NO¹⁴⁺ at a bond length of 0.25: from a local energy fitted at a few configurations to a proof

An electron moves around two fixed nuclei on the z axis: A, of charge 8, at z = −0.125, and B, of charge 7, at z = 0.125. Its distances are a from A and b from B. E is the ground-state energy. In atomic units, without the constant Coulomb energy between A and B,
  H = −∇²/2 + V, with V = −8/a − 7/b.
A large variational calculation gives E ≈ −64.1630 (computed), and the continuum starts at 0. The task is to prove a lower bound without a basis set.

The configurations are |a − b| ≤ 0.25 ≤ a + b. Let c = (a² + b² − 0.0625)/(2ab), the cosine of the angle between the directions to A and B. The lowest state is unique and has no nodes, so it is a function of a and b. With Δ = ∇²,
  |∇a|² = 1, |∇b|² = 1, ∇a·∇b = c, Δa = 2/a, Δb = 2/b.

The local energy of φ = exp(−S) is
  W = Hφ/φ = V + ΔS/2 − |∇S|²/2.
For any state ψ of this form, integration by parts gives ⟨ψ|H − W|ψ⟩ = ∫|∇ψ − ψ∇φ/φ|²/2 ≥ 0, so E ≥ inf W (Barta's inequality). Here S must be finite inside the region. It may have cusps, but no kink across a surface, which would add a delta function to W. It is easy to choose the coefficients that maximize the lowest W on a sample of configurations, but that proves nothing, since the optimum tends to push W down wherever it is not sampled. So minimize W numerically to find a counterexample, a simple configuration where W is lower, add it to the sample, and optimize again. The coefficients are rounded one at a time, optimizing the rest again. Rounding can lower W a little. The final bound is a round number just below inf W, and its gap to E comes from the printed numbers. Where W can diverge, the constraint is that its leading coefficient is not negative. Limits are for ε → 0⁺.

Take S = αa + βb + γ(a − b)² + δ ln(0.1 + a + b) + η ln(0.45 + a − b), for which
  ∂S/∂a = α + 2γ(a − b) + δ/(0.1 + a + b) + η/(0.45 + a − b),
  ∂S/∂b = β − 2γ(a − b) + δ/(0.1 + a + b) − η/(0.45 + a − b),
  ΔS = 2α/a + 4γ(a − b)/a + 2β/b − 4γ(a − b)/b + 4γ − 4γc + 2δ/(a(0.1 + a + b)) + 2δ/(b(0.1 + a + b)) − 2δ/(0.1 + a + b)² − 2δc/(0.1 + a + b)² + 2η/(a(0.45 + a − b)) − 2η/(b(0.45 + a − b)) − 2η/(0.45 + a − b)² + 2ηc/(0.45 + a − b)².
The last three terms of S were picked by scanning about 30 simple ones, with constants sized from the variational wave function. That scan already optimized S over all configurations, and proved E ≥ −64.73 with
  S = 6.933a + 4.18b − 6.42(a − b)² − 0.19 ln(0.1 + a + b) − 0.32 ln(0.45 + a − b).
Here the coefficients are found again from a sample, and the known optimum's gap to E sets how finely to round, and when to stop.

Begin with a sample of typical configurations, drawn at random from the variational wave function and moved to the nearest points of a coarse grid:
  a = 0.25, b = 0.1 (on the side of B): W ≈ −102 + 4α + 10β − 0.2γ + 25.185δ − 12.222η − (0.70711α + 0.14142β + 0.16971γ + 1.8856δ + 0.94281η)² − (0.69282β − 0.20785γ + 1.5396δ − 1.1547η)²
  a = 0.25, b = 0.2 (on the side of B): W ≈ −67 + 4α + 5β + 1.1γ + 11.736δ − 4.4η − (0.70711α + 0.28284β + 0.042426γ + 1.7999δ + 0.84853η)² − (0.64807β − 0.064807γ + 1.1783δ − 1.2961η)²
  a = 0.2, b = 0.25 (on the side of A): W ≈ −68 + 5α + 4β + 1.1γ + 11.736δ − 1.25η − (0.70711α + 0.28284β − 0.042426γ + 1.7999δ + 1.0607η)² − (0.64807β + 0.064807γ + 1.1783δ − 1.6202η)²
  a = 0.3, b = 0.15 (on the side of B): W ≈ −73.33 + 3.333α + 6.667β − 0.1111γ + 13.04δ − 6.79η − (0.7071α + 0.3928β + 0.09428γ + 2δ + 0.5238η)² − (0.5879β − 0.1764γ + 1.069δ − 0.9799η)²
  a = 0.15, b = 0.2 (on the side of A): W ≈ −88.333 + 6.6667α + 5β + 1.8333γ + 20.988δ − 2.0833η − (0.70711α − 0.070711γ + 1.5713δ + 1.7678η)² − (0.70711β + 0.070711γ + 1.5713δ − 1.7678η)²
  a = 0.125, b = 0.325 (on the side of A): W ≈ −85.54 + 8α + 3.077β − 1.415γ + 14.44δ + 15.26η − (0.7071α + 0.5113β − 0.07833γ + 2.215δ + 0.7833η)² − (0.4884β + 0.1954γ + 0.8881δ − 1.954η)²
  a = 0.045, b = 0.245 (on the side of A): W ≈ −206.349 + 22.2222α + 4.08163β − 5.21542γ + 61.0053δ + 56.2358η − (0.707107α − 0.0144308β − 0.288615γ + 1.77609δ + 2.88615η)² − (0.70696β + 0.282784γ + 1.81272δ − 2.82784η)²
The last was added because the fit to the others overshot the computed E by too much.

Round 1. The best coefficients for the sample are about η = −9.4, δ = −10.2, γ = −38, β = 0.28 and α = 50.157, and the lowest W in it is then −50.74. That is above the computed E, so W must be lower somewhere else.
A counterexample is a = ε, b = 0.25 + ε (at A), where
  εW → α − γ/2 + 20δ/7 + 5η − 8.
With these coefficients that is −15, so W → −∞. Add it to the sample.

Round 2. The best coefficients for the sample are about η = 0.21, δ = −4.7, γ = −6.07, β = 12.13 and α = 17.346, and the lowest W in it is then −56.93. That is above the computed E, so W must be lower somewhere else.
A counterexample is a = 0.25 + ε, b = ε (at B), where
  εW → β − γ/2 + 20δ/7 − 10η/7 − 7.
With these coefficients that is −5.6, so W → −∞. Add it to the sample.

Round 3. The best coefficients for the sample are about η = −0.54, δ = −4.3, γ = −13.65, β = 11.69 and α = 16.162, and the lowest W in it is then −60.50. That is above the computed E, so W must be lower somewhere else.
A counterexample is a = 1/ε + 0.25, b = 1/ε (far away, on the axis, on the side of B), where
  W → −α²/2 − αβ − β²/2.
With these coefficients that is −388. Add it to the sample.

Round 4. The best coefficients for the sample are about η = −0.27, δ = −0.26, γ = −6.44, β = 4.416 and α = 6.918, and the lowest W in it is then −64.24.
A counterexample is a = 0.06, b = 0.19 (between A and B, on the side of A), where
  W ≈ −170.2 + 16.67α + 5.263β + 1.035γ + 62.66δ + 16.1η − (0.7071α − 0.7071β − 0.3677γ + 4.419η)².
With these coefficients that is −67.60. Add it to the sample.

Round 5. The best coefficients for the sample are about η = −0.22, δ = −0.19, γ = −5.83, β = 4.354 and α = 6.736, and the lowest W in it is then −64.63.
A counterexample is a = 0.225, b = 0.025 (between A and B, on the side of B), where
  W ≈ −315.556 + 4.44444α + 40β − 10.2222γ + 126.984δ − 59.4346η − (0.707107α − 0.707107β + 0.565685γ + 2.17571η)².
With these coefficients that is −67.29. Add it to the sample.

Round 6. The best coefficients for the sample are about η = −0.26, δ = −0.18, γ = −6.08, β = 4.277 and α = 6.775, and the lowest W in it is then −64.65.
A counterexample is a = 0.215, b = 0.035 (between A and B, on the side of B), where
  W ≈ −237.2 + 4.651α + 28.57β − 4.611γ + 94.92δ − 43.01η − (0.7071α − 0.7071β + 0.5091γ + 2.245η)².
With these coefficients that is −65.02. Add it to the sample.

Round 7. The best coefficients for the sample are about η = −0.27, δ = −0.173, γ = −6.15, β = 4.247 and α = 6.773, and the lowest W in it is then −64.65.
A counterexample is a = 0.05, b = 0.2 (between A and B, on the side of A), where
  W ≈ −195 + 20α + 5β − 0.5γ + 71.43δ + 27.78η − (0.7071α − 0.7071β − 0.4243γ + 4.714η)².
With these coefficients that is −64.84. Add it to the sample.

Round 8. The best coefficients for the sample are about η = −0.28, δ = −0.17, γ = −6.2, β = 4.22 and α = 6.792, and the lowest W in it is then −64.68.
A counterexample is a = 0.05, b = 0.3 (on the axis, on the side of A), where
  W ≈ −183.33 + 20α + 3.3333β − 8.3333γ + 41.975δ + 83.333η − (0.70711α + 0.70711β + 3.1427δ)².
With these coefficients that is −64.83. Add it to the sample.

Round 9. The best coefficients for the sample are about η = −0.26, δ = −0.17, γ = −6.1, β = 4.26 and α = 6.755, and the lowest W in it is then −64.69.
A counterexample is a = 0.1, b = 0.26 (on the side of A), where
  W ≈ −106.92 + 10α + 3.8462β − 0.55γ + 24.002δ + 12.782η − (0.70711α + 0.20533β − 0.16057γ + 1.9836δ + 1.7303η)² − (0.67664β + 0.21652γ + 1.471δ − 2.3332η)².
With these coefficients that is −64.86. Add it to the sample.

Round 10. The best coefficients for the sample are about η = −0.29, δ = −0.19, γ = −6.24, β = 4.243 and α = 6.873, and the lowest W in it is then −64.70.
No configuration is much lower now. With S = 6.873a + 4.243b − 6.24(a − b)² − 0.19 ln(0.1 + a + b) − 0.29 ln(0.45 + a − b), the inequality W ≥ −64.76, with its denominators cleared, was verified rigorously for all configurations by Bernstein subdivision. That proves E ≥ −64.76, which leaves a gap of 0.60 to the computed E. This bound is worse than the −64.73 that the scan had already proved. Without rounding, the lowest W in the sample could reach −64.69 (computed). So no coefficients can give more than about that, and the rest of the gap needs more terms.